The shared proton in the enol of malonyl chloride

In the enol of malonyl chloride (SMILES O=C(Cl)/C=C(\O)Cl), let x be the part of the nuclei's displacement that changes sign when the proton moves from one O to the other, and y the accompanying part that does not, in mass-weighted units of 0.420 and 0.610 √u Å. In cm⁻¹, on the whole plane,

H = −95.6 ∂²/∂x² − 45.4 ∂²/∂y² + V(x) + 1920(y − x²)², V = −2081x² + 1086x⁴.

The surface was fitted to MP2/def2-TZVP energies near the valley, for |x| ≤ 1 (rms error 40 cm⁻¹); the rounded numbers define H. With other modes frozen and an approximate barrier, its splittings can be far from the molecule's. Bound the lowest levels that are even and odd in x, E₀ and E₁, and δ = E₁ − E₀. All claims are about this model, not about experiment.

Bounds, including intermediate ones, derived ones and any figure marked "at least", are rounded outwards (lower ones down, upper ones up). Percentages and values of δ come from the printed numbers.

The valley y = x² has minima of −996.9 at x = ±0.979. At each x, the motion in y is an oscillator with ground energy √(45.4·1920) ≥ 295.242. Replacing it by that number lowers H (Brattsev and Epstein's form of the Born–Oppenheimer bound). The remaining −95.6 d²/dx² + V has certified levels above −465.216 and −391.081, so E₀ and E₁ are at least −169.974 and −95.839.

The same oscillator state, f(x)exp(−a(y − x²)²/2) with a = √(1920/45.4), gives Born and Huang's upper bounds. Its dependence on x adds 2·95.6·ax² ≤ 1243.4x² to V, and the levels are at most 357.936 and 731.449. Holding the Gaussian at y = 0.41 instead turns V into 322.752 − 3655.4x² + 3006x⁴, and gives 167.113 and 327.857.

For a convergent lower bound, set aside 0.2 of the spring as a fixed oscillator:

1920(y − x²)² = 384(y − 0.41)² + 1536S² − (384/0.8)(x² − 0.41)², S = y − 0.41 − (x² − 0.41)/0.8.

V plus the negative term is about −18412.19 + 4978.6x² + 606(x² − 5.5)². So H is two oscillators, with quanta 1379.8 and 264.07, plus squares. Bazley and Fox's S² ≥ SPS, with P the projector on products of N states in x, of one parity, and L in y, and the like for the other square, leaves a finite matrix. The upper ends are Ritz values in (N + 1) × (L + 1) states. Past 8 × 6, each row is the tightest on E₀ of three sizes tried.

N × L | E₀ | E₁ | δ | time
3 × 2 | [−8972, 92] | [−7450, 192] | [−7542, 9164] | 20 ms
4 × 3 | [−5872, 75] | [−4454, 177] | [−4529, 6049] | 20 ms
6 × 4 | [−184, 71] | [155, 171] | [84, 355] | 30 ms
8 × 6 | [68.45, 69.26] | [167.95, 168.94] | [98.6, 100.5] | 40 ms
8 × 11 | [69.069, 69.092] | [168.747, 168.769] | [99.655, 99.700] | 60 ms
11 × 15 | [69.08964, 69.08977] | [168.76628, 168.76641] | [99.67651, 99.67677] | 200 ms

This passes the adiabatic lower bound at 8 × 6. Relative to the zero-point energy 1070, that bound is off by 22%, Born and Huang's by 27% and the fixed Gaussian's by 9.2%. For this model of the enol of malonyl chloride, the best bounds above give 99.67651 ≤ δ ≤ 99.67677. Differences of one-sided bounds are not bounds: the valley alone gives δ ≈ 74.135 (too low), Born and Huang's state gives δ ≈ 373.513 (too high) and the fixed Gaussian gives δ ≈ 160.744 (too high). E₀ lies below the saddle's energy plus the zero-point energy in y, by at least 220.

Gaps and ratios use the printed bounds unless stated. Intermediate decimals and uncertified values are each rounded from full precision.